Is there a complete gap above band 2 of a base-centred orthorhombic lattice with space group Cmcm?

An atom in the infinite continuum has H = −∇² + V with

V = 3 cos x cos y − 4 cos x sin y sin z.

The coordinates are the phases bᵢ·r of the conventional cell's reciprocal basis, so ∇² = ∂x² + 1.5∂y² + 0.5∂z², with energies in units of ħ²b₁²/2m. Reciprocal vectors G = (h, j, l) have integer entries with h + j even, and |G|² = h² + 1.5j² + 0.5l². Bound Δ = min E₃(k) − max E₂(k), over the whole Brillouin zone of the primitive cell.

Bounds are rounded outwards (lower ones down, upper ones up), and squared distances are rounded up. Percentages and bounds on Δ come from the printed numbers, unless marked “before rounding” or “by slope”.

Term by term V ≥ −(3×1 + 4×1) = −7, and subdividing the cell proves V ≥ v = −5.01. Treated as separate oscillators (uncertified), the wells give Δ ≈ 1.8.

well at (in units of π) | per primitive cell | V | curvatures κ | quanta √(2κ) | lowest level
(0, 0.70, 1/2) | 2 | −5.00 | 1.60, 5.00, 7.50 | 1.79, 3.16, 3.87 | −0.59

Symmetry and time reversal leave 1/8 of the zone, a polyhedron with corners Γ = (0, 0, 0), (0, 0, 1/2), (1, 0, 0), (1, 1/6, 0), (0, 5/6, 0), (1, 0, 1/2), (1, 1/6, 1/2) and (0, 5/6, 1/2), where |k|² ≤ 7/6. Plane waves up to a cutoff give upper bounds. On the rest H(k) ≥ d(G) = (|G| − |k|max)² − 5.01. If every d exceeds 0.2, subtracting Σ V|G⟩⟨G|V/(d − 0.2) over them (Schur) gives a lower matrix, whose levels below 0.2 are lower bounds at every k. Where a coarse search puts the edges, the two matrices give:

G² up to | waves | least d | E₂ at (1, 0, 0) | E₃ at Γ
4.5 | 33 | (√6 − 1.08)² − 5.01 ≈ −3.1 | ≤ −0.706, no lower bound | ≤ −0.446, no lower bound
8.5 | 61 | (√10 − 1.08)² − 5.01 ≈ −0.7 | ≤ −0.813, no lower bound | ≤ −0.496, no lower bound
15 | 159 | (√16 − 1.08)² − 5.01 ≈ 3.5 | [−1.029, −1.005] | [−0.5249, −0.5185]
23 | 275 | (√24 − 1.08)² − 5.01 ≈ 9.6 | [−1.0146, −1.0131] | [−0.52011, −0.51990]
32.5 | 461 | (√34 − 1.08)² − 5.01 ≈ 17.6 | [−1.013904, −1.013890] | [−0.519991, −0.519990]

With 461 waves, the symmetry points and corners (not all listed) show that Δ ≤ −0.519 + 1.014 = 0.495:

k | levels for V = 0 | lower bands, roughly | E₂ | E₃
Γ | 0, 1/2 (×2) | −1.39 | [−1.166, −1.165] | [−0.520, −0.519]
(0, 0, 1/2) | 1/8 (×2), 9/8 (×2) | −1.30 | [−1.301, −1.300] | [−0.164, −0.163]
(1/2, 1/2, 0) | 5/8 (×2), 9/8 (×4) | −1.28 | [−1.092, −1.091] | [−0.366, −0.365]
(1/2, 1/2, 1/2) | 3/4 (×4) | −1.20 | [−1.201, −1.200] | [−0.062, −0.060]
(1, 0, 0) | 1 (×2), 3/2 (×6) | −1.18 | [−1.014, −1.013] | [−0.228, −0.227]

In between, use that H(k) − |k|² is affine in k. Cut the domain into six cells and freeze the two lowest states of each centre. Their top Ritz value is at least E₂ and convex in k, so the corners prove E₂ ≤ −0.423:

corners | top Ritz value there
Γ, (0, 0, 1/2), (1, 0, 1/2), (1, 1/6, 1/2) | −0.871, −1.091, −0.802, −0.776
Γ, (0, 0, 1/2), (1, 1/6, 1/2), (0, 5/6, 1/2) | −0.934, −1.154, −0.578, −0.589
Γ, (1, 0, 0), (1, 0, 1/2), (1, 1/6, 1/2) | −0.567, −0.864, −0.986, −0.957
Γ, (1, 0, 0), (1, 1/6, 0), (1, 1/6, 1/2) | −0.581, −0.900, −0.906, −0.915
Γ, (1, 1/6, 0), (0, 5/6, 0), (0, 5/6, 1/2) | −0.764, −0.423, −0.738, −0.746
Γ, (1, 1/6, 0), (1, 1/6, 1/2), (0, 5/6, 1/2) | −0.731, −0.681, −0.814, −0.518

For E₃, cut the domain afresh, and in each cell add to the lower matrix a large multiple of the projector on the centre's two lowest states. That has rank two, so the least eigenvalue μ is still at most E₃. For any point c, μ − |k − c|² is concave in k, so its least value at the corners bounds the whole cell. With rounded entries this gives E₃ ≥ −0.784:

corners | μ there | c | squared distance to c | least difference
Γ, (0, 0, 1/2), (1, 0, 1/2), (1, 1/6, 1/2) | −0.620, −0.175, 0.044, 0.011 | (0.23, 0.04, 0.11) | 0.062, 0.132, 0.672, 0.694 | −0.683
Γ, (0, 0, 1/2), (1, 1/6, 1/2), (0, 5/6, 1/2) | −0.623, −0.181, 0.021, −0.056 | (0.16, 0.2, 0.19) | 0.104, 0.134, 0.756, 0.676 | −0.735
Γ, (1, 0, 0), (1, 0, 1/2), (1, 1/6, 1/2) | −0.571, −0.287, 0.018, −0.012 | (0.36, 0, 0) | 0.130, 0.410, 0.535, 0.577 | −0.701
Γ, (1, 0, 0), (1, 1/6, 0), (1, 1/6, 1/2) | −0.536, −0.245, −0.264, −0.073 | (0.37, 0.06, 0) | 0.143, 0.403, 0.414, 0.539 | −0.679
Γ, (1, 1/6, 0), (0, 5/6, 0), (0, 5/6, 1/2) | −0.537, −0.270, −0.267, −0.107 | (0.31, 0.31, 0) | 0.241, 0.507, 0.507, 0.632 | −0.778
Γ, (1, 1/6, 0), (1, 1/6, 1/2), (0, 5/6, 1/2) | −0.575, −0.314, −0.001, −0.080 | (0.33, 0.25, 0.11) | 0.209, 0.466, 0.536, 0.696 | −0.784

Conversely, E₂ ≥ −1.013904 at (1, 0, 0) and E₃ ≤ −0.51999 at Γ, so Δ ≤ 0.493914. The slack is the distance to that, as a share of its size. Now bisect the worst cell repeatedly, each half keeping its parent's bound if that is better. Here the corner values and distances aren't rounded. For comparison, the last column uses only that √(E + 5.01) has slope at most 1 in k, with at least as many cells.

cells | max E₂ ≤ | min E₃ ≥ | Δ ≥ | slack | time | Δ ≥, by slope
6 + 6 | −0.423 | −0.781 | −0.358 | 172% | 1.3 s | −6.201
8 + 8 | −0.567 | −0.762 | −0.195 | 139% | 2.0 s | −5.590
40 + 40 | −0.878 | −0.604 | 0.274 | 45% | 13 s | −2.874
200 + 200 | −0.997 | −0.521 | 0.476 | 3.6% | 64 s | −1.319
800 + 200 | −1.01384 | −0.52064 | 0.49320 | 0.14% | 96 s | −0.462

So 0.49320 ≤ Δ ≤ 0.493914, and the gap is complete. Before rounding, the cutoff's uncertainty in the two levels behind the upper bound makes up 2.0% of this interval. Discarding the cells whose bounds rule them out puts the maximum within 0.25 of (1, 0, 0) and the minimum within 0.14 of Γ, up to symmetry, so the gap is indirect. The oscillator estimate is about 3.6 times the gap.

The same proof at other depths gives:

V scaled by | max E₂ | min E₃ | Δ
0.25 | [1.002, 1.011] | [0.425, 0.429] | [−0.586, −0.573]
0.5 | [0.404, 0.413] | [0.221, 0.223] | [−0.192, −0.181]
0.75 | [−0.280, −0.268] | [−0.103, −0.101] | [0.165, 0.179]
1 | [−1.013904, −1.01384] | [−0.52064, −0.51999] | [0.49320, 0.493914]

The gap opens between 0.5 and 0.75 times this depth.